The magnetization curve of a spin-½ Heisenberg strip with three sites, three triangles and three squares per cell

Each cell n ∈ ℤ has spins aₙ, bₙ and cₙ of length ½ (ħ = 1), and

H = H₀ − h Sᶻ_total, with H₀ = Σₙ [aₙ·bₙ + bₙ·cₙ + aₙ·cₙ + aₙ·aₙ₊₁ + cₙ·cₙ₊₁ + bₙ·bₙ₊₁ + cₙ·aₙ₊₁].

Bound M, the ground state's Sᶻ per cell, for h ≥ 0.

Bounds on energies, M and h are rounded outwards (lower ones down, upper ones up). Widths come from the printed bounds.

Let e(h) be the ground-state energy per cell. At h = 2.4, the translates of

K = 0.3 a₁·b₁ + 0.7 a₂·b₂ + 0.7 b₁·c₁ + 0.3 b₂·c₂ + 0.5 a₁·c₁ + 0.5 a₂·c₂ + a₁·a₂ + c₁·c₂ + b₁·b₂ + c₁·a₂ − 0.8 aᶻ₁ − 1.6 aᶻ₂ − 1.2 bᶻ₁ − 1.2 bᶻ₂ − 1.6 cᶻ₁ − 0.8 cᶻ₂

add up to H. The lowest sectors of K begin at −2.709 for total Sᶻ = 0 (20 states), −2.913 for 1 (15), −2.723 for 2 (6) and −1.85 for 3 (1). So e(2.4) ≥ −2.913.

Below, L ≤ e comes in the same way from clusters of up to ten spins, with the best added operator that cancels between translates. These are separate certificates, which are not printed, and L(2.4) = −2.659 improves on the bound from K. A matrix-product state with ⟨H₀⟩ ≤ ε and magnetization m (both rounded safely) gives e ≤ U = ε − hm, rounded up. Reversing all spins shows that M ≥ 0 for h > 0. A ground state at h is a trial state at h′, so (h′ − h)M ≤ U(h) − L(h′), and the best h′ on each side gives the last column. A cluster certificate proves M = 1.5 for h > 4.001.

h | ε | m | U | L | proved M
0 | −1.8522 | 0 | −1.8522 | −1.96 | within ±0.15
0.4 | −1.8387 | 0.0622 | −1.8635 | −1.96 | 0 to 0.26
0.8 | −1.7746 | 0.1666 | −1.9078 | −1.971 | 0 to 0.39
1.2 | −1.6447 | 0.2962 | −2.0001 | −2.07 | 0.07 to 0.52
1.6 | −1.4549 | 0.4317 | −2.1456 | −2.213 | 0.21 to 0.65
2 | −1.2051 | 0.5704 | −2.3459 | −2.413 | 0.34 to 0.79
2.4 | −0.8895 | 0.7138 | −2.6026 | −2.659 | 0.48 to 0.92
2.8 | −0.5012 | 0.8631 | −2.9178 | −2.974 | 0.64 to 1.05
3.2 | −0.0327 | 1.0192 | −3.2941 | −3.334 | 0.80 to 1.20
3.6 | 0.5242 | 1.1828 | −3.7338 | −3.772 | 0.99 to 1.30
4 | 1.75001 | 1.5 | −4.24999 | −4.25001 | 1.19 to 1.5
4.4 | 1.75 | 1.5 | −4.85 | −4.85 | 1.5

The trial magnetization rises at every step of this grid until it saturates.

At h = 2, the rows 1.2 and 2.4 give (−2.07 + 2.3459)/0.8 ≤ M ≤ (−2.3459 + 2.659)/0.4. That interval depends on the cluster (a run of sites in the order a₁, b₁, c₁, a₂, …) as follows.

best of up to three clusters of each length, by the sum of both L | L(1.2) | L(2.4) | M(2) | width, as a part of saturation | time
b₁…a₃ | −2.481 | −2.887 | 0 to 1.36 | 91% | 0.1 s
b₁…b₃ | −2.322 | −2.805 | 0.02 to 1.15 | 75% | 0.2 s
c₁…a₄ | −2.182 | −2.739 | 0.20 to 0.99 | 53% | 0.4 s
b₁…a₄ | −2.087 | −2.678 | 0.32 to 0.84 | 35% | 2 s
first table (up to 10 spins) | −2.07 | −2.659 | 0.34 to 0.79 | 30% | 10 s

The rounded table can't prove an exactly flat plateau, but it limits how wide one can be. A state of magnetization M has ⟨H₀⟩ ≥ L + hM for every row of the first table. To be a ground state it must lie at or below every trial energy, which is possible only between the fields listed here for chosen values of M.

M | ⟨H₀⟩ ≥ | lowest h | highest h
0 | −1.96 | 0 | (−1.6447 + 1.96)/0.2962 ≤ 1.07
1/2 | −1.413 | (−1.413 + 1.6447)/(0.5 − 0.2962) ≥ 1.13 | (−0.8895 + 1.413)/(0.7138 − 0.5) ≤ 2.45
1 | −0.134 | (−0.134 + 0.5012)/(1 − 0.8631) ≥ 2.68 | (0.5242 + 0.134)/(1.1828 − 1) ≤ 3.61